Completing the square for H₇⁶⁺ as a centred square bipyramid

Nucleus 1 (charge 1) is at (0,0,0); nuclei 2–5 (charge 1) are at height z = 0, 3 from the z axis, at azimuths 0°, 90°, 180° and 270°; nucleus 6 (charge 1) is at (0,0,2.4); nucleus 7 (charge 1) is at (0,0,−2.4). They are held fixed. An electron in ℝ³, at distances r₁, …, r₇ from them, has H = −½Δ − 1/r₁ − … − 1/r₇ in atomic units. We bound its ground energy E from below by an inequality that holds point by point.

Bounds are rounded outwards (lower ones down, upper ones up), and the proved floor on W also leaves a small margin. Gaps, and the percentages of them closed, come from the printed numbers.

For any real vector field F, ‖∇ψ + Fψ‖² ≥ 0 shows that E is at least the infimum of W = V + ½div F − ½|F|², V being H's potential. With unit vectors uᵢ pointing away from the nuclei, div uᵢ = 2/rᵢ. So F = u₁ + u₂ + u₃ + u₄ + u₅ + u₆ + u₇ cancels V exactly, but reaches |F| = 7 far away and proves only E ≥ −24.5.

The point group D₄h makes the sites within {2–5} and {6,7} equivalent. The distances are
site | to 1 | to 2 | to 3 | to 4 | to 5 | to 6 | to 7
1 | 0 | 3 | 3 | 3 | 3 | 2.4 | 2.4
2 | 3 | 0 | 4.24 | 6 | 4.24 | 3.84 | 3.84
6 | 2.4 | 3.84 | 3.84 | 3.84 | 3.84 | 0 | 4.8

Keep those cusps but let F = Σ fᵢuᵢ weaken with tᵢ = rᵢ/(rᵢ + 3). Then V + ½div F = Σ [(fᵢ − Zᵢ)/rᵢ + ½uᵢ·∇fᵢ], Zᵢ being the charges. Tuning the coefficients, and then searching among round ones nearby, gives
f₁ = 1 − 1.2t₁ + 0.3t₁² − 0.2t₁(t₂+t₃+t₄+t₅) + 0.7t₁(t₆+t₇),
f₂ = 1 − 2.5t₂ − 1.7t₂² − 1.5t₂t₁ + 0.6t₂(t₃+t₅) + 1.5t₂t₄ + t₂(t₆+t₇),
f₆ = 1 − 1.5t₆ − 1.2t₆² + 0.1t₆t₁ + 0.4t₆(t₂+t₃+t₄+t₅) + 0.8t₆t₇,
and the others by symmetry. Far away every t is 1, so Σ fᵢ = 0.7 + 4×0 + 2×0.8 = 2.3 and W = −2.645. At some nearer points, in floating point, with W from the two rounded columns before it:
point | all tᵢ | all fᵢ | V + ½div F | ½F² | W
midway 1–6 | 0.29 0.52 0.52 0.52 0.52 0.29 0.55 | 0.73 0.18 0.18 0.18 0.18 0.84 0.42 | −2.381 | 0.164 | −2.545
midway 1–2 | 0.33 0.33 0.53 0.60 0.53 0.49 0.49 | 0.73 0.65 0.17 −0.15 0.17 0.58 0.58 | −2.203 | 0.243 | −2.446
midway 2–6 | 0.39 0.39 0.54 0.61 0.54 0.39 0.57 | 0.68 0.52 0.11 −0.17 0.11 0.75 0.44 | −2.085 | 0.576 | −2.661
midway 2–3 | 0.41 0.41 0.41 0.61 0.61 0.52 0.52 | 0.68 0.48 0.48 −0.16 −0.16 0.56 0.56 | −1.991 | 0.657 | −2.648
3 beyond 2, seen from the centroid | 0.67 0.50 0.69 0.75 0.69 0.68 0.68 | 0.62 0.49 −0.05 −0.37 −0.05 0.55 0.55 | −0.889 | 1.390 | −2.279
At a nucleus W stays finite, but can depend on the direction of approach: −2.69 at 1, −2.37 ± 0.31 at 2 and −2.67 ± 0.06 at 6. The lowest value that a search finds is −2.7599, at the distances 1.9, 2.5, 2.5, 4.3, 4.3, 1.8, 3.9 from the nuclei. Points prove nothing between them, so interval arithmetic covers space, up to symmetry, with about 30000 boxes, and proves W ≥ −2.761 in all of them and beyond. Hence E ≥ −2.761.

W is concave in the coefficients, so tuning them is a convex problem. The proved floors below come from unrounded coefficients, tuned with a penalty on their size and a margin far away to spare boxes; the last column is the optimum without those, on sample points and uncertified. If ten million boxes give no proof, the penalty is raised, and the table counts only the last try. Gaps are measured from the top of −2.6663 ≤ E ≤ −2.6641, which 19 Sturmian shells give in 1.9 s.
terms in fᵢ | coefficients | E ≥ | gap/(−E) | boxes | time | optimum
tᵢ | 3 | −3.75 | 41% | 2000 | 0.2 s | −3.71
up to tᵢ² | 6 | −3.14 | 18% | 900000 | 1.3 s | −3.12
up to tᵢ⁴ | 12 | −2.83 | 6.2% | 300000 | 0.8 s | −2.81
up to tᵢ², tᵢtⱼ | 15 | −2.741 | 2.9% | 500000 | 3.1 s | −2.685
up to tᵢ³, tᵢtⱼ | 18 | −2.731 | 2.5% | 1000000 | 6.1 s | −2.678
up to tᵢ⁴, tᵢtⱼ, tᵢ²tⱼ, tᵢtⱼ² | 39 | −2.711 | 1.8% | 1000000 | 7.1 s | −2.668

From the optimum −3.12, two more powers of tᵢ close 68% of the gap, and the products tᵢtⱼ instead close 95%. Leaving out one product and its symmetric partners lowers the optimum −2.685 to −2.727 for t₁t₂ (3 apart) and −2.713 for t₁t₆ (2.4 apart), but widens the fourth row's optimal gap by under a fifth for t₂t₃ (4.24 apart), t₂t₄ (6 apart), t₂t₆ (3.84 apart) or t₆t₇ (4.8 apart).